Weighted clusters for the SU(4) Heisenberg model on a partly diamond-decorated CdSO₄ net, J = (1, 0.2, 1)

SU(4) spins, each with four colours, sit on the infinite CdSO₄ net with each bond of one kind replaced by a bonded pair of sites, each joined to both its ends. Its 3D cell has six sites (A1, A2, B1 to B4), and B1(1,0,0) is B1 shifted by (1,0,0) cells. Each cell's twelve bonds form three symmetry classes:
class 1, J₁ = 1: A1–B1, A1–B1(1,0,0), A1–B3, A1–B3(1,0,0), A2–B2, A2–B2(0,1,0), A2–B4, A2–B4(0,1,0) (making one-dimensional strands)
class 2, J₂ = 0.2: B1–B3, B2–B4 (making dimers)
class 3, J₃ = 1: A1–A2, A1–A2(0,0,−1) (original bonds, making chains)
H = Σ J Pᵢⱼ counts each bond once. Pᵢⱼ swaps two sites' colours. Bound the ground-state energy per site, e.

Bounds are rounded outwards (lower ones down, upper ones up), and a tiny safety margin can shift even round values. Gaps and percentages come from the printed numbers.

Let p₁, p₂, p₃ be the means of ⟨P⟩ over each class. Then e = (4/3)p₁ + (1/15)p₂ + (1/3)p₃. The contents of Young diagrams with at most four rows show p₂ ≥ −1 on a bond, 4p₁ ≥ −3 on a four-arm star (A1, B1, B3, B1(1,0,0), B3(1,0,0)) and 4p₁ + 2p₃ ≥ −3 on a six-arm star (A1, A2, B1, B3, A2(0,0,−1), B1(1,0,0), B3(1,0,0)). Multiplying by 1/15, 1/6 and 1/6 and summing gives e ≥ −1.0667.

Any state bounds e from above. These repeat a unit along the given cell vectors, perhaps with commuting or disjoint gates on top, so that interval arithmetic can evaluate them on the infinite lattice.
optimized unit | repeated by | e ≤
six unentangled spins | (1,0,0) (0,1,0) (0,0,1) | 10⁻⁶
three 8-site clusters | (1,1,0) (1,−1,1) (1,−1,−1) | −0.7168
three 8-site clusters joined by six 2-site gates | (2,2,0) (1,−1,0) (0,1,1) | −0.7300

For Anderson's cluster bound, spread one cell's total couplings, 8 for p₁, 0.4 for p₂ and 2 for p₃, over the matching terms in a cluster, to make an operator W. Averaged over its symmetry copies, ⟨W⟩ = 6e in the ground state, so e ≥ λ/6 for its lowest eigenvalue λ. The weights can be tuned, and other terms added with weights that cancel over equivalent places, since neither changes that average. These are four of 23 clusters tried with tuned weights, each the best trade-off of bound and simplicity in its size range, except III, picked as a weaker contrast:
I, a class-3 bond with four of its ten neighbours: A1, A2, B1, B3, B1(1,0,0), B3(1,0,0)
II, a triangle with its five neighbours: A1, B1, B3, A1(−1,0,0), B1(1,0,0), B3(1,0,0), A2, A2(0,0,−1)
III, a class-2 bond with its two neighbours and four further sites: B1, B3, A1, A1(−1,0,0), A2, A2(−1,0,0), A2(0,0,−1), A2(−1,0,−1)
IV, a triangle with its five neighbours and two further sites: A1, B1, B3, A1(−1,0,0), B1(1,0,0), B3(1,0,0), A2, A2(0,0,−1), A2(−1,0,0), A2(−1,0,−1)

The table has certified lower bounds on e, with the number of free weights in brackets. The gap is from a row's best bound to the best trial state's energy, relative to 1.1633, that state's depth below the infinite-temperature energy 13/30.
cluster | sites | bonds by class | equal weights | tuned weights | added pair terms | added three-site terms | gap | seconds
I | 6 | 4+2+1 | −1.0667 | none free | none free | none free | 29% | <0.1
II | 8 | 6+2+2 | −1.0980 | −0.9800 (3) | −0.9794 (4) | −0.9793 (10) | 21% | 0.6
III | 8 | 4+1+4 | −1.3674 | none free | none free | none free | 55% | 0.1
IV | 10 | 6+2+4 | −1.1152 | −0.9800 (4) | −0.9782 (8) | not run | 21% | 5
On IV, tuned weights close 35% of the gap from −1.1152 and added pair terms 0.47%. The 6 sites of I beat the 8 of III by 0.3007.

Number the sites of II from 1 to 8. Each row's terms share its weight evenly.
for | terms | equal weight | mean in a ground state of that W | tuned weight
p₁ | 1–2, 1–3 | 8/3 | −0.219 | 3.85
p₁ | 1–5, 1–6 | 8/3 | −0.837 | 3.24
p₁ | 2–4, 3–4 | 8/3 | −0.964 | 0.91
p₂ | 2–3 | 0.2 | −1.000 | 0.19
p₂ | 5–6 | 0.2 | −1.000 | 0.21
p₃ | 1–7, 1–8 | 2 | −0.400 | 2
Equal weights let p₁ be −0.964 on 2–4 but −0.219 on the equivalent 1–2. Tuning gives these two terms the weights 0.46 and 1.9, and both means become −0.656 in a mixture of the tuned W's lowest states. For the Young diagrams [4,2,1,1], [3,2,2,1], [3,3,1,1], [2,2,2,2], [5,1,1,1], W's lowest levels are −5.8802, −5.8790, −5.8267, −5.6383, −5.3666, and no other sector goes below the least of them. With these rounded weights, interval Cholesky factorization proves W ≥ −5.8802, so e ≥ −0.9801. The table's −0.9800 comes from a separate certificate, with the weights tuned to seven decimals.

That optimum still tells apart operators that the lattice makes equivalent. Added terms equalize the set below.
added terms | mean beforehand | weight
P on 2–7, 2–8, 3–7, 3–8 | 0.303 | 0.051
P on 5–7, 5–8, 6–7, 6–8 | 0.154 | −0.051
The six earlier weights are now 3.705, 3.345, 0.95, 0.204, 0.196, 2. With this rounding, W ≥ −5.8763, so e ≥ −0.9794, a gain of 0.0007.

The best lower bound is the table's entry for IV with added pair terms, whose certificate isn't printed. So −0.9782 ≤ e ≤ −0.7300, which is 0.7300 to 0.9782 below the unentangled state's 0.
uncertified mean | optimum of cluster IV | best trial state | difference × coefficient in e
p₁ | −0.6568 | −0.5433 | 0.1513
p₂ | −1.0000 | −0.9608 | 0.0026
p₃ | −0.1071 | 0.1754 | 0.0942
The last column adds up to 0.2481, which differs from cluster IV's gap of 0.2482 owing to rounding.

Retuning cluster II, without added terms, at other values of J₂ gives these bounds, beside its uncertified means:
J₂ | e ≥ | p₁ | p₂ | p₃
−0.4 | −0.9667 | −0.50 | 1.00 | −0.50
−0.2 | −0.9001 | −0.50 | 1.00 | −0.50
0 | −0.9133 | −0.66 | −1.00 | −0.11
0.4 | −1.0467 | −0.66 | −1.00 | −0.11
0.6 | −1.1133 | −0.66 | −1.00 | −0.11
1 | −1.2467 | −0.66 | −1.00 | −0.11